The anatomy of a DQG certificate for the methylenecyclopropene radical cation (C₄H₄⁺) with its H1–C1–C2–C3 dihedral at 90°, (9e, 10o)

The model geometry is planar C2v, with these bond lengths in Å: C1–C2 1.41; C2–C3, C2–C4 1.39; C3–C4 1.36; C1–H1, C1–H2 1.09; C3–H3, C4–H4 1.09. Angles: H1–C1–C2 120°, H3–C3–C2 150°. From there the two halves turn rigidly about C1–C2, until the dihedral H1–C1–C2–C3 is 90°. H is the Coulomb Hamiltonian of 9 electrons in the 10 natural orbitals of a ²B CASSCF/6-31G solution, with 9 inner orbitals (6 a, 3 b) kept full. This finite model is defined by its integrals in double precision, and its lower bounds say nothing about the continuum.

Orbitals (C2 labels; main atomic weights):
1 (a): σ(C1–C2); C1 2p 36%, C2 2p 30%, C2 2s 22%
2 (a): σ(C3–H3, C4–H4); H3/H4 1s 38%, C3/C4 2p 34%
3 (b): σ(C3–H3, C4–H4); H3/H4 1s 38%, C3/C4 2p 37%
4 (b): mixed; C3/C4 2p 69%, C2 2p 30%
5 (b): C1 2p
6 (a): mixed; C3/C4 2p 100%
7 (b): mixed; C2 2p 66%, C3/C4 2p 30%
8 (a): σ*(C3–H3, C4–H4); H3/H4 1s 59%, C3/C4 2s 22%
9 (b): σ*(C3–H3, C4–H4); H3/H4 1s 58%, C3/C4 2p 19%
10 (a): σ*(C1–C2); C1 2p 32%, C2 2s 23%, C1 2s 22%

The determinant Φ with occupations |2222100000⟩ and unpaired spins up lies at −153.3442 hartree. E is H's lowest doublet eigenvalue, in millihartree (mEh) from there, and −E will be called the correlation energy. Which spin and symmetry blocks of the D, Q and G conditions carry the lower bound, and which squares hold its slack?

Energy bounds are rounded outwards (lower ones down, upper ones up). The gaps and percentages that follow come from the printed numbers, except the channels' shares in Φ and Ψ, which are rounded to add up to 100%.

⟨H⟩ is linear in the one- and two-electron density matrices (the moments), so its minimum under conditions that every state obeys is a lower bound, here certified in interval arithmetic. The minimizing moments are called the optimum. With annihilators a, occupations n = a†a and their total N, ⟨B†B⟩ ≥ 0 for any linear combination B of monomials aa (D), a†a† (Q) or a†a (G). The moments are averaged over the doublet (Φ's and Ψ's below, too), and obey the sum rules ⟨S²⟩ = 3/4 and ⟨X(N − 9)⟩ = 0 for X = 1 or a†a. So the 9 electrons form 12 singlet and 24 triplet pairs, and the 11 holes 35/2 and 75/2. The singlet operators are P(p,q) = (a_p↑a_q↓ + a_q↑a_p↓)/√2, P(p,p) = a_p↑a_p↓ and C(p,q) = (a†_p↑a_q↑ + a†_p↓a_q↓)/√2, and the triplets are represented by R(p,q) = a_p↑a_q↑ and M(p,q) = a†_p↑a_q↓. Each condition thus splits into a singlet and a triplet channel, which are matrices with a row for each operator.

Full CI (13,860 ²B functions) gives a state Ψ with the leading weights |2222100000⟩ 0.945, |2220120000⟩ 0.014, |2220102000⟩ 0.011, |2112100110⟩ 0.0072, |0222100002⟩ 0.0047, |2022100200⟩ 0.0020 and occupations 1.985, 1.981, 1.980, 1.943, 1.000, 0.035, 0.027, 0.018, 0.017, 0.013. Ψ proves E ≤ −80.12 and is numerically exact, so a lower bound's gap to that is its own slack. DQG gives E ≥ −98.29 in 2.3 s, a gap of 18.17 mEh, or 23% of the correlation energy.

The multipliers found write H − L = Σ w B†B, with L the bound and w ≥ 0 in mEh, up to the sum rules and the spin average. So in Φ the squares add up to −L = 98.29 mEh. These are the largest, with the leading terms of each normalized B (all such details are uncertified).
block | terms of B that annihilate Φ | its other terms | w | ⟨B†B⟩ in Φ | product
G singlet B | 0.41 C(3,2) + 0.41 C(2,3) − 0.38 C(4,6) + … | −0.08 C(6,4) − 0.04 C(9,2) + 0.03 C(8,3) + 0.01 C(5,1) + … | 1210 | 0.0085 | 10.3
G singlet A | 0.90 C(1,10) − 0.19 C(3,9) + 0.18 C(2,8) + … | −0.26 C(5,5) + 0.08 C(4,4) + 0.08 C(10,1) + 0.05 C(1,1) − 0.04 C(7,4) + … | 949 | 0.0096 | 9.11
Q singlet A | 0.62 P†(3,3) + 0.58 P†(2,2) + 0.48 P†(4,4) + … | 0.10 P†(6,6) + 0.07 P†(7,7) + 0.06 P†(8,8) + 0.05 P†(9,9) + … | 371 | 0.021 | 7.79
G triplet A | 0.94 M(1,10) + 0.23 M(1,1) + … | −0.07 M(10,1) + 0.07 M(5,5) + 0.03 M(7,4) + … | 895 | 0.0087 | 7.79
That is 36% of the sum.

In Ψ they add up to the gap, and the bound would be exact if every B annihilated Ψ. These are the largest there.
block | terms of B that annihilate Φ | its other terms | w | ⟨B†B⟩ in Ψ | product
G singlet A | 0.46 C(10,10) − 0.33 C(4,7) − 0.25 C(9,9) + … | 0.48 C(1,1) − 0.26 C(3,3) − 0.26 C(2,2) + 0.24 C(5,5) − 0.08 C(4,4) + … | 1354 | 0.0015 | 2.03
G singlet B | 0.41 C(3,2) + 0.41 C(2,3) − 0.38 C(4,6) + … | −0.08 C(6,4) − 0.04 C(9,2) + 0.03 C(8,3) + 0.01 C(5,1) + … | 1210 | 0.0015 | 1.82
G triplet A | 0.94 M(1,10) + 0.23 M(1,1) + … | −0.07 M(10,1) + 0.07 M(5,5) + 0.03 M(7,4) + … | 895 | 0.0011 | 0.985
G singlet A | 0.77 C(3,4) − 0.35 C(8,6) − 0.28 C(2,6) + … | −0.03 C(5,4) − 0.02 C(6,2) + … | 233 | 0.0041 | 0.955
That is 32% of the sum.

Each channel's share of those two sums, over all its squares before rounding, and the bound without it:
channel | rows | in Φ | in Ψ | E ≥ without it | factor on the gap
D singlet | 55 | 16% | 10% | −108.5 | ×1.56
D triplet | 45 | < 1% | 6% | −102.6 | ×1.24
Q singlet | 55 | 20% | 10% | −104.6 | ×1.35
Q triplet | 45 | < 1% | < 1% | −98.29 | ×1.00
G singlet | 100 | 44% | 56% | −578 | ×27.4
G triplet | 100 | 20% | 18% | −121.8 | ×2.29

Without the G singlet, the optimum violates G, for example on orbitals 1 [σ(C1–C2)], 4 [mixed], 5 [C1 2p] and 6 [mixed]. Take B₁ = a†₆↓a₅↓ and B₂ = a†₄↑a₁↑.
rounded mean of | Ψ | optimum
B₁†B₁ = n₅↓(1−n₆↓) = n₅↓ − n₅↓n₆↓ | 0.491 | 0.049
B₂†B₂ = n₁↑(1−n₄↑) = n₁↑ − n₁↑n₄↑ | 0.028 | 0.026
B₁†B₂ = a†₅↓a₆↓a†₄↑a₁↑ = a†₄↑a†₅↓a₆↓a₁↑ | 0.000 | −0.181
In the last column the cross term's size exceeds the Cauchy–Schwarz limit √(0.049×0.026) = 0.036. For B = B₁ + B₂, ⟨B†B⟩ = 0.049 + 0.026 − 2×0.181 = −0.287, against 0.519 in Ψ.

Without the G triplet, the optimum violates G, for example on orbital 4 [mixed]. For B = a†₄↑a₄↓, B†B = (1−n₄↑)n₄↓ = n₄↓ − n₄↑n₄↓ has the mean 0.003 in Ψ, but −0.030 in that optimum.

Without the D singlet, the optimum violates D, for example on orbitals 5 [C1 2p] and 6 [mixed]. Take B₁ = a₆↓a₆↑ and B₂ = a₅↓a₅↑.
rounded mean of | Ψ | optimum
B₁†B₁ = n₆↑n₆↓ | 0.015 | 0.006
B₂†B₂ = n₅↑n₅↓ | 0.000 | −0.023
B₁†B₂ = a†₆↑a†₆↓a₅↓a₅↑ | 0.000 | −0.098
The last column's −0.023 for B₂ is already impossible, and the cross term makes it worse. For B = B₁ + B₂, ⟨B†B⟩ = 0.006 − 0.023 − 2×0.098 = −0.213, against 0.015 in Ψ.

Without the Q singlet, the optimum violates Q, for example on orbitals 1 [σ(C1–C2)] and 5 [C1 2p]. Take B₁ = a†₅↑a†₅↓ and B₂ = a†₁↑a†₁↓.
rounded mean of | Ψ | optimum
B₁†B₁ = (1−n₅↑)(1−n₅↓) = 1 − n₅↑ − n₅↓ + n₅↑n₅↓ | 0.000 | 0.037
B₂†B₂ = (1−n₁↑)(1−n₁↓) = 1 − n₁↑ − n₁↓ + n₁↑n₁↓ | 0.006 | 0.010
B₁†B₂ = a₅↓a₅↑a†₁↑a†₁↓ = a†₁↑a†₁↓a₅↓a₅↑ | 0.000 | −0.039
In the last column the cross term's size exceeds the Cauchy–Schwarz limit √(0.037×0.010) = 0.019. For B = B₁ + B₂, ⟨B†B⟩ = 0.037 + 0.010 − 2×0.039 = −0.031, against 0.006 in Ψ.

Without the D triplet, the optimum violates D, for example on orbitals 2, 3 [σ(C3–H3, C4–H4)] and 8, 9 [σ*(C3–H3, C4–H4)]. Take B₁ = a₈↑a₂↑ and B₂ = a₉↑a₃↑.
rounded mean of | Ψ | optimum
B₁†B₁ = n₂↑n₈↑ | 0.0045 | 0.0012
B₂†B₂ = n₃↑n₉↑ | 0.0043 | 0.0010
B₁†B₂ = a†₂↑a†₈↑a₉↑a₃↑ | 0.0039 | 0.0033
In the last column the cross term's size exceeds the Cauchy–Schwarz limit √(0.0012×0.0010) = 0.0011. For B = B₁ − B₂, ⟨B†B⟩ = 0.0012 + 0.0010 − 2×0.0033 = −0.0044, against 0.0010 in Ψ.

Dropping a single symmetry block of G gives these lower bounds, and factors on the gap.
symmetry | rows | singlet | triplet
A | 50 | −529 (×24.7) | −116.6 (×2.01)
B | 50 | −162.1 (×4.51) | −106.1 (×1.43)